Is there a gap in a four-state chain with the moves 02 ↔ 20, 03 ↔ 12 and 23 ↔ 32?

Each site of an infinite chain has the states |0⟩, |1⟩, |2⟩, |3⟩, and H = Σhᵢ, where hᵢ acts on 2 consecutive sites as P₁ + P₂ + P₃, with orthogonal projectors on
P₁: 3|02⟩ − |20⟩
P₂: 3|03⟩ − |12⟩
P₃: 2|23⟩ + 3|32⟩
Bound Δ, the infimum of the positive spectrum over all finite defects and domain walls between zero-energy states.

All bounds are rounded outwards (lower ones down, upper ones up). The percentage width comes from the printed bounds.

The moves conserve the counts N(1) − N(2) and N(1) + N(3). Up to period 3, the repeating patterns on which no term acts are 0, 1, 2, 3, 01, 13, 001, 011, 013, 113 and 133.

Upper bounds. H maps a finite defect in such patterns only to other shapes and positions of it, and any positive level among these is at least Δ (z is the Bloch phase per step, tried at ±1). A search of hundreds of defects for low levels gave these examples:
- …000 2 000… only hops, in steps of 1. On it 10H = 10 − 3z − 3z⁻¹. At z = 1 this is 2/5.
- …222 3 222… only hops, in steps of 1. On it 13H = 13 + 6z + 6z⁻¹. At z = −1 this is 1/13.
- …111 2233 111… belongs to a closed class of 18 shapes, which stays in place. Here there is 1 zero mode, and the next level is at most 0.01893.
- …000 2333 000… reaches more than 1000 shapes. Keeping 3, 10, 40, 200, 1000 of them, always adding the narrowest neighbour (widths up to 4, 5, 8, 15, 33), and minimizing ⟨H²⟩/⟨H⟩, which ignores zero modes, gives Δ ≤ 1.04, 0.414, 0.0241, 0.0177, 0.0177.

On 3 sites, h₁+h₂ splits the strings on which it acts into connected classes:
002 020 200 (and 1 more with this spectrum): [[9,−3,0], [−3,10,−3], [0,−3,1]]/10, eigenvalues 0, 7/10, 13/10
003 012 (and 5 more with this spectrum): [[9,−3], [−3,1]]/10, eigenvalues 0, 1
023 032 122 203 212: [[157,60,0,−39,0], [60,207,−39,0,0], [0,−39,13,0,0], [−39,0,0,130,−39], [0,0,0,−39,13]]/130, characteristic polynomial x(13000x⁴ − 52000x³ + 65130x² − 26260x + 859), eigenvalues 0, 0.0358, 0.754, 1.25, 1.96
030 102 120: [[9,0,−3], [0,9,−3], [−3,−3,2]]/10, eigenvalues 0, 9/10, 11/10
033 123 132: [[117,−39,0], [−39,53,60], [0,60,90]]/130, characteristic polynomial x(65x² − 130x + 63), eigenvalues 0, (65 − √130)/65, (65 + √130)/65
223 232 322 (and 1 more with this spectrum): [[4,6,0], [6,13,6], [0,6,9]]/13, eigenvalues 0, 7/13, 19/13
230 302 320: [[40,0,60], [0,117,−39], [60,−39,103]]/130, characteristic polynomial x(130x² − 260x + 121), eigenvalues 0, 0.737, 1.26

Lower bounds. Let εₘ be the least nonzero level of m consecutive terms with open ends. Terms more than 1 apart commute, so their products are ≥ 0, and ‖h‖ ≤ 1. Squaring the block and adding its translates, as Knabe did, then gives Δ ≥ (mεₘ − 1)/(m − 1), which no length below makes positive. More flexibly, a semidefinite program makes Σᵢⱼhᵢhⱼ/(m − |i − j|) − γΣhᵢ/m + Y⊗1 − 1⊗Y ≥ 0 on the block, where Y acts on the excited states of m − 1 terms, within each class of strings that they connect. Over all translates Y cancels and only distant products are missing, so H² ≥ γH and Δ ≥ γ.
m | largest matrix | εₘ ≥ | in the class of | unknowns in Y | γ | seconds
2 | 5 | 0.0358 | 023 | 3 | fails (≈ −0.28) | 0.03
3 | 9 | 0.0229 | 0233 | 37 | fails (≈ −0.029) | 0.08
4 | 23 | 0.0190 | 02333 | 340 | 0.00412 | 1
5 | 53 | 0.0175 | 023333 | 2837 | 0.0110 | 12
6 | 113 | 0.0164 | 0230333 | – | not run | 0.9

What mattered at m = 4. Each version of that inequality is limited by a worst block state (uncertified), whose products at distance 0, 1, … add up to about the best γ, in units of its energy. With Y = 0 it has 21, 27, 29, 23% of its energy on successive terms, whereas Y forces equal shares.
version | % of its energy in the leading parts of h | products by distance | γ
Y = 0 | P₃: 50, P₂: 32, P₁: 18 | 1.000, −1.299, 0.002, 0.001 | none
no products beyond distance 1 | P₃: 47, P₂: 32, P₁: 21 | 1.000, −1.168 | none
full | P₃: 56, P₂: 26, P₁: 18 | 1.0000, −1.0450, 0.0482, 0.0009 | 0.00412

So 0.0110 ≤ Δ ≤ 0.0177, a width of 38% of the upper bound.